Order of two Bloch levels at Γ in a rectangular lattice with plane group pm

A particle in the infinite continuum has H = −∇² + V, with

V = 0.1 C₁ + 0.2 C₂ − 0.3 C₃
C₁ = sin y
C₂ = cos x
C₃ = cos x cos y

The coordinates are the phases bᵢ·r of the cell's reciprocal basis, so ∇² = ∂x² + 0.75∂y², with energies in units of ħ²b₁²/2m. Reciprocal vectors G = (h, j) have integer entries, and |G|² = h² + 0.75j².

At Bloch vector k = (0, 0), sector A is odd under (x, y) → (−x, y). Sector B is even under (−x, y). Bound their lowest levels, E_A and E_B, and Δ = E_B − E_A.

Bounds and percentage ranges are rounded outwards (lower limits down, upper ones up). Percentages and bounds on Δ come from the printed numbers.

Term by term V ≥ −(0.1×1 + 0.2×1 + 0.3×1) = −0.6, and subdividing the cell proves V ≥ v = −0.517.

Sector A has symmetrized waves of kinetic energy 1, 1.75, 1.75, …, of which seven are needed.

function | kinetic energy t | mean square
f₁ = sin x | 1 | 1/2
f₂ = sin x sin y | 1.75 | 1/4
f₃ = sin 2x | 4 | 1/2
f₄ = sin x cos 2y | 4 | 1/4
f₅ = sin 2x sin y | 4.75 | 1/4
f₆ = sin 2x cos y | 4.75 | 1/4
f₇ = sin 2x sin 2y | 7 | 1/4

C₁f₁ = f₂
C₂f₁ = (1/2) f₃
C₃f₁ = (1/2) f₆
Vf₁ = 0.1 f₂ + 0.1 f₃ − 0.15 f₆
C₁f₂ = (1/2) f₁ − (1/2) f₄
C₂f₂ = (1/2) f₅
C₃f₂ = (1/4) f₇
Vf₂ = 0.05 f₁ − 0.05 f₄ + 0.1 f₅ − 0.075 f₇

So f₁ has energy θ = 1, and squared couplings (after normalization) w₂ = 0.1²/2 = 0.005, w₃ = 0.1² = 0.01 and w₆ = 0.15²/2 = 0.01125. Orthogonal to f₁ and f₂, H ≥ t + v ≥ 1.75 − 0.517 = 1.233. So E = 0.9859 is a lower bound if the Schur complement of H − E on f₁ and f₂ is nonnegative. Each other function lowers that by at most the product of its couplings over t + v − E, which leaves 1/2 × [[a, b], [b, c]], with
a = 0.0141 − 0.01/2.4971 − 0.01125/3.2471 ≥ 0.00663
c = 0.38205 − 0.00125/2.4971 − 0.005/3.2471 − 0.0028125/5.4971 ≥ 0.37949
b = 0.05
As a > 0 and ac ≥ b², E_A ≥ 0.9859. From above, f₁ + u f₂ has energy (1 + 0.1 u + 0.875 u²)/(1 + 0.5 u²), and u = −0.13 gives E_A ≤ 0.9934.

Sector B starts at t = 0, 0.75, 0.75, …, of which eight are needed.

function | t | mean square
g₁ = 1 | 0 | 1
g₂ = cos y | 0.75 | 1/2
g₃ = sin y | 0.75 | 1/2
g₄ = cos x | 1 | 1/2
g₅ = cos x cos y | 1.75 | 1/4
g₆ = cos x sin y | 1.75 | 1/4
g₇ = cos 2x | 4 | 1/2
g₈ = cos 2x cos y | 4.75 | 1/4

C₁g₁ = g₃
C₂g₁ = g₄
C₃g₁ = g₅
Vg₁ = 0.1 g₃ + 0.2 g₄ − 0.3 g₅
C₁g₄ = g₆
C₂g₄ = (1/2) g₁ + (1/2) g₇
C₃g₄ = (1/2) g₂ + (1/2) g₈
Vg₄ = 0.1 g₁ − 0.15 g₂ + 0.1 g₆ + 0.1 g₇ − 0.15 g₈

Here θ = 0, and w₃ = 0.1²/2 = 0.005, w₄ = 0.2²/2 = 0.02 and w₅ = 0.3²/4 = 0.0225. Keeping g₁ and g₄, with E = −0.0555 below 0.75 − 0.517:
a = 0.0555 − 0.005/0.2885 − 0.0225/1.2885 ≥ 0.0207
c = 0.52775 − 0.01125/0.2885 − 0.0025/1.2885 − 0.005/3.5385 − 0.005625/4.2885 ≥ 0.48409
b = 0.1
As a > 0 and ac ≥ b², E_B ≥ −0.0555. From above, g₁ + u g₄ has energy (0.2 u + 0.5 u²)/(1 + 0.5 u²), and u = −0.2 gives E_B ≤ −0.0196.

So far −1.0489 ≤ Δ ≤ −1.0055, which already puts B lower. Now let P project on a sector's n functions of least kinetic energy, listed above or not. Ritz's upper bound ignores the rest. Schur's lower bound keeps the couplings to them, but lowers V to −0.517 among them. Aronszajn's lowers W = V + 0.517 ≥ 0 to WP(PWP)⁻¹PW, and also bounds the second level, which Temple's inequality needs.

sector | n | Ritz (upper) | Schur | Aronszajn | Temple | (upper − best lower)/splitting | time
A | 1 | 1.000 | 0.973 | 0.974 | 0.887 | 2.5% | 2 ms
A | 3 | 0.9934 | 0.9858 | 0.9860 | 0.9648 | 0.72% | 2 ms
A | 8 | 0.987047 | 0.987022 | 0.987023 | 0.986839 | 0.0023% | 1 ms
A | 19 | 0.98702452 | 0.98702450 | 0.98702450 | 0.98702441 | 1.9×10⁻⁶% | 2 ms
B | 1 | 0.000 | −0.070 | −0.063 | −0.204 | 6.1% | 2 ms
B | 3 | −0.006 | −0.065 | −0.055 | −0.090 | 4.8% | 2 ms
B | 8 | −0.03981 | −0.04017 | −0.04016 | −0.04172 | 0.034% | 3 ms
B | 19 | −0.04012469 | −0.04012502 | −0.04012501 | −0.04012885 | 3.1×10⁻⁵% | 3 ms

Hence −1.02714953 ≤ Δ ≤ −1.02714919, and B is lower. Among all the levels at this k (uncertified), E_A is band 4 and E_B is band 1.

First-order perturbation theory gives Δ = −1. Second order gives 1 − 0.005/0.75 − 0.01/3 − 0.01125/3.75 ≈ 0.987000 for A, which is provably too low, by about 0.0024% of |Δ|. For B it gives 0 − 0.005/0.75 − 0.02/1 − 0.0225/1.75 ≈ −0.039524, which is provably too high, by 0.058% to 0.059% of |Δ|.

Against E_A ≈ 0.98702451, at n = 8 the Ritz value, 0.98704636, is 0.00002185 too high and the Schur bound, 0.98702278, is 0.00000173 too low. The omitted part of the state has mean kinetic energy 7.9 and mean potential −0.02 (uncertified), where the bound assumes −0.517. Giving every omitted function the least of their kinetic energies, 7, makes the Schur bound 0.98701795, which multiplies its error by 3.8. Using the floor −0.6 instead makes the Schur bound 0.98702246, which multiplies its error by 1.2.